Bose–Hubbard model on the diamond lattice at fixed chemical potential: moment bootstrap

Each site of the infinite diamond lattice holds any number of bosons, n = b†b. A site has 4 neighbours.
H = −Σ_⟨ij⟩ (b_i†b_j + h.c.) + (3/2) Σ n_i(n_i − 1) − (7/2) Σ n_i.
Bound e, the lowest energy per site over all particle numbers.

Bounds and proved ranges are rounded outwards (lower ends down, upper ends up). Gaps come from the rounded bounds.

For a first lower bound, dropping (b_i − b_j)†(b_i − b_j) ≥ 0 from every bond leaves (3/2)n(n − 1) − (15/2)n on each site. For n = 0, 1, 2, … this convex function starts 0, −15/2, −12, −27/2, −12, −15/2, so e ≥ −27/2.

Trial states give the upper bounds −10.840 from a mean-field product with ⟨n⟩ = 2.75 and |⟨b⟩| = 1.59; −10.880 from a product of clusters of 4 sites.

The bootstrap works with the moments of a large periodic lattice's ground state, which stays a ground state when averaged over the space group, complex conjugation and the global phase. Let 1 be a neighbour of site 0, and average over the choices. Then
e = −(7/2)⟨n⟩ + (3/2)⟨b†²b²⟩ − 4⟨b₀†b₁⟩.
Minimizing this under constraints that the ground state obeys gives a lower bound. For any operators O, the matrix ⟨O†O′⟩ is positive (positivity), and ⟨[H, O]⟩ = 0 (stationarity). As no O can lower the energy, the matrix G(O, O′) = ½⟨O†[H, O′] + O′†[H, O]⟩ is positive too (stability). For example,
G(b, b) = (7/2)⟨n⟩ − 3⟨b†²b²⟩ + 4⟨b₀†b₁⟩
G(b†, b†) = −7/2 + (5/2)⟨n⟩ + 3⟨b†²b²⟩ − 4⟨b₀†b₁⟩
G(n, n) = 4⟨b₀†b₁⟩
G(b², b²) = 4⟨b†²b²⟩ − 6⟨b†³b³⟩ + 8⟨b₀†²b₀b₁⟩
G(b†b², b†b²) = ½⟨b†²b²⟩ − (11/2)⟨b†³b³⟩ − 3⟨b†⁴b⁴⟩ + 8⟨b₀†²b₀b₁⟩ + 4⟨b₀†³b₀²b₁⟩
G(b†², b†²) = −8 + 20⟨n⟩ + 32⟨b†²b²⟩ + 6⟨b†³b³⟩ − 16⟨b₀†b₁⟩ − 8⟨b₀†²b₀b₁⟩
G(b, b†b²) = ½⟨b†²b²⟩ − 3⟨b†³b³⟩ + 4⟨b₀†²b₀b₁⟩

The first rung is positivity for the operators 1, b₀², b₀³, and b, b† and n on site 0 and its 4 neighbours. Later rungs add stationarity and stability, which grow with the moments in use, and these groups of operators with their adjoints (not counting any that the first rung has):
hops (8 operators): b_i†b_j, n_j on bonds at site 0
far (24 operators): b within two steps
two-step (36 operators): b_i†b_k for two-step paths that contain site 0
cubics (42 operators): b_i, n_i b_i, n_i b_j, b_i†b_j² on the hops' bonds
pairs (17 operators): b_i², b_i b_j there
quartics (25 operators): b_i†²b_i², b_i†²b_i b_j, n_i n_j there
integers: ⟨O†(n₀ − m)(n₀ − m − 1)O′⟩ is positive, for m = 0…3 and O of degree 2 or less
Each dual certificate is checked in interval arithmetic. Its residual is controlled by a priori bounds ⟨b†ᵏbᵏ⟩ ≤ 3.5, 8.8, 20, 40, … for k = 1, 2, …, which follow from G(bᵏ, bᵏ) ≥ 0.

Each row keeps the earlier constraints. Where there was a choice, the first column shows the gap that each candidate would leave, and the best was taken. Gaps to −10.880 are relative to the size of the best trial state's hopping energy, which is 10.2.
gap if added | added | moments | largest matrix | e ≥ | gap | seconds (other candidates excluded)
– | first rung | 7 | 6 | −13.501 | 26% | 0.02
– | stationarity and stability | 11 | 6 | −13.501 | 26% | 0.02
hops 5.5%, far 26%, two-step 12%, cubics 10%, pairs 26%, quartics 20%, integers 26% | hops | 32 | 14 | −11.438 | 5.5% | 0.04
far 5.5%, two-step 3.8%, cubics 4.2%, pairs 4.6%, quartics 4.0%, integers 5.5% | two-step | 74 | 50 | −11.270 | 3.8% | 0.1
far 3.5%, cubics 3.2%, pairs 3.1%, quartics 2.7%, integers 3.8% | quartics | 129 | 75 | −11.159 | 2.7% | 0.2
far 2.4%, cubics 2.5%, pairs 2.7%, integers 2.7% | far | 138 | 75 | −11.127 | 2.4% | 0.3
cubics 2.0%, pairs 2.4%, integers 2.4% | cubics | 245 | 75 | −11.087 | 2.0% | 0.7
pairs 2.0%, integers 2.0% | integers | 251 | 75 | −11.087 | 2.0% | 0.9
– | pairs | 251 | 75 | −11.086 | 2.0% | 1
The last rung has 28 stationarity equations. Its gap is 3.1% without stability, 2.5% without far, 2.5%* without quartics, 2.4% without cubics, 2.4% without two-step, 2.2% without hops, 2.1% without stationarity and still 2.0% without integers or without pairs. An asterisk means that the solver stalled short of the optimum, and the entry is the best that was certified with those constraints or some of them.

Some optimal moments of the first and last rungs follow. They are uncertified, and quantities at an optimum use their unrounded values. Extremizing a moment on the last rung, with the energy held below the best trial state's, proves a range for it. A dash marks a first-rung moment that isn't in e.
moment | first rung | last rung | proved range
⟨n⟩ | 3.00 | 2.80 | 2.70 to 2.87
⟨b†²b²⟩ | 6.00 | 6.18 | 5.72 to 6.46
⟨b₀†b₁⟩ | 3.00 | 2.64 | 2.49 to 2.69
⟨n₀n₁⟩ | – | 7.69 | 7.15 to 8.01
⟨b†³b³⟩ | – | 10.38 | 9.17 to 11.08
At the last optimum, G(b, b†b²)² ≤ G(b, b) G(b†b², b†b²) reads 1.97² ≤ 1.81 × 9.31. The density is strictly between 2 and 3, which excludes a Mott insulator of integer filling. In all, −11.086 ≤ e ≤ −10.880. Fitted to the last rung's moments, the operator A ≈ b₀ + 0.26n₀b₀ − 0.44 Σ_j b_j + 0.032n₀ Σ_j b_j − 0.024 Σ_j n_j b_j has ⟨A†A⟩ = 0.0034 before rounding, against 2.8 for its first term alone, so its square is a nearly tight constraint.

With stationarity, stability, hops, two-step and quartics added, at other chemical potentials:
coefficient of Σ n | e ≥ | trial state's e | ⟨n⟩
−2 | −7.34 | −7.11 | 1.99 to 2.43
−11/4 | −9.15 | −8.90 | 2.25 to 2.69
−17/4 | −13.37 | −13.09 | 2.78 to 3.21
−5 | −15.76 | −15.46 | 3.03 to 3.47